Low levels of a Coulomb-plus-two-thirds-power potential for bottom–charm mesons, bounded by tangent power laws

In the continuum in three dimensions, H = −0.4∇² + V(r), in GeV and GeV⁻¹, for a reduced mass of 1.25, with V(r) = −0.4/r + 0.4r^(2/3). A level (n,ℓ) has n radial nodes and angular momentum ℓ. Bound (0,0), (0,1), (1,0), (0,2), (1,1), (2,0), (1,2), (0,4) and (1,3), with errors relative to each level's kinetic energy.

Bounds are rounded outwards (lower ones down, upper ones up). Errors and gaps come from the printed numbers.

Here V′ = 0.4/r² + 4/(15r^(1/3)) is positive, and V″ = −4(9/r³ + 1/r^(4/3))/45. If V is a convex function of h(r), each tangent c + a h lies below V and bounds every level from below, by min–max. Concavity gives upper bounds. Any contact radius t is valid. The tables round the best t, and give the tangent's a and c, the level in the potential a h, and the bound that results. Errors are measured from the middle of the node count's intervals, in the last table.

For h = −1/r, rV″ + 2V′ = 4/(9r^(1/3)) is positive, so V is convex in h. Then a = 0.4 + 4t^(5/3)/15 and c = 2t^(2/3)/3. The Coulomb levels give E ≥ c − 0.625a²/N², with N = n + ℓ + 1. This is best where t³V′ = 0.4t + 4t^(8/3)/15 equals 0.8N².
level | N | t | a | c | level of a h | lower | error
(0,0) | 1 | 1.11 | 0.7173 | 0.7147 | −0.3216 | 0.393 | 27%
(0,1) | 2 | 2.2 | 1.3924 | 1.1277 | −0.3029 | 0.824 | 23%
(1,0) | 2 | 2.2 | 1.3924 | 1.1277 | −0.3029 | 0.824 | 56%
(0,2) | 3 | 3.2 | 2.253 | 1.4477 | −0.3525 | 1.095 | 17%
(1,1) | 3 | 3.2 | 2.253 | 1.4477 | −0.3525 | 1.095 | 46%
(2,0) | 3 | 3.2 | 2.253 | 1.4477 | −0.3525 | 1.095 | 68%
(1,2) | 4 | 4.1 | 3.2008 | 1.7078 | −0.4002 | 1.307 | 38%
(0,4) | 5 | 4.9 | 4.1696 | 1.9233 | −0.4346 | 1.488 | 11%
(1,3) | 5 | 4.9 | 4.1696 | 1.9233 | −0.4346 | 1.488 | 32%

For h = r², rV″ − V′ = −1.2/r² − 16/(45r^(1/3)) is negative, so V is concave in h. Then a = (3/t³ + 2/t^(4/3))/15 and c = 4t^(2/3)/15 − 0.6/t. The oscillator gives E ≤ c + M√(0.4a), with M = 4n + 2ℓ + 3. This is best where t³V′ = 0.4t + 4t^(8/3)/15 equals 0.2M².
level | M | t | a | c | level of a h | upper | error
(0,0) | 3 | 1.71 | 0.1052 | 0.0305 | 0.6154 | 0.646 | 44%
(0,1) | 5 | 2.7 | 0.045625 | 0.2948 | 0.6755 | 0.971 | 21%
(1,0) | 7 | 3.6 | 0.028453 | 0.4597 | 0.7468 | 1.207 | 44%
(0,2) | 7 | 3.6 | 0.028453 | 0.4597 | 0.7468 | 1.207 | 13%
(1,1) | 9 | 4.5 | 0.02014 | 0.5935 | 0.8078 | 1.402 | 30%
(2,0) | 11 | 5.2 | 0.016223 | 0.6850 | 0.8861 | 1.572 | 41%
(1,2) | 11 | 5.2 | 0.016223 | 0.6850 | 0.8861 | 1.572 | 24%
(0,4) | 11 | 5.2 | 0.016223 | 0.6850 | 0.8861 | 1.572 | 7.9%
(1,3) | 13 | 6 | 0.013155 | 0.7805 | 0.9430 | 1.724 | 19%

For h = r, V″ = −4(9/r³ + 1/r^(4/3))/45 is negative, so V is concave in h. Then a = 0.4/t² + 4/(15t^(1/3)) and c = 2t^(2/3)/15 − 0.8/t. By scaling, E ≤ c + 0.4ε(2.5a)^(2/3), where ε is a node-count bound for −∇² + r.
level | ε | t | a | c | level of a h | upper | error
(0,0) | 2.3382 | 1.57 | 0.3917 | −0.3294 | 0.9223 | 0.593 | 29%
(0,1) | 3.3613 | 2.6 | 0.2531 | −0.0556 | 0.9910 | 0.936 | 11%
(1,0) | 4.088 | 3.4 | 0.21194 | 0.0662 | 1.0707 | 1.137 | 26%
(0,2) | 4.2482 | 3.5 | 0.20829 | 0.0788 | 1.0999 | 1.179 | 5.8%
(1,1) | 4.8845 | 4.2 | 0.18796 | 0.1566 | 1.1809 | 1.338 | 14%
(2,0) | 5.5206 | 4.9 | 0.17366 | 0.2214 | 1.2661 | 1.488 | 22%
(1,2) | 5.6298 | 5 | 0.17195 | 0.2299 | 1.2827 | 1.513 | 9.8%
(0,4) | 5.7945 | 5.1 | 0.17030 | 0.2382 | 1.3117 | 1.550 | 2.8%
(1,3) | 6.3322 | 5.7 | 0.16159 | 0.2851 | 1.3842 | 1.670 | 7.5%

A validated node count gives the true levels. They are shown with the gap between the best bounds above, the uncertified kinetic energy and mean radius, and the local power 1 + rV″/V′ there:
level | E between | envelope gap | ⟨T⟩ | ⟨r⟩ | power
(0,0) | 0.4905 and 0.4906 | 56% | 0.355 | 1.49 | −0.06
(0,1) | 0.9001 and 0.9002 | 33% | 0.338 | 2.59 | 0.28
(1,0) | 1.0384 and 1.0385 | 82% | 0.384 | 3.25 | 0.38
(0,2) | 1.1576 and 1.1577 | 23% | 0.368 | 3.52 | 0.41
(1,1) | 1.2801 and 1.2802 | 60% | 0.402 | 4.15 | 0.46
(2,0) | 1.3926 and 1.3927 | 89% | 0.440 | 4.75 | 0.50
(1,2) | 1.4705 and 1.4706 | 48% | 0.431 | 4.96 | 0.51
(0,4) | 1.5377 and 1.5378 | 14% | 0.436 | 5.14 | 0.52
(1,3) | 1.6354 and 1.6355 | 39% | 0.461 | 5.72 | 0.54

Of the eight steps between these levels in order of energy, the envelopes prove (0,0) < (0,1). Convexity in −1/r itself (Baumgartner–Grosse–Martin) puts (1,0) above (0,1), (1,1) above (0,2), (2,0) above (1,1) and (1,3) above (0,4), in fact by 0.14, 0.12, 0.11 and 0.098. Concavity in r² puts (1,0) below (0,2), (2,0) below (1,2) and (1,2) below (0,4), in fact by 0.12, 0.078 and 0.067.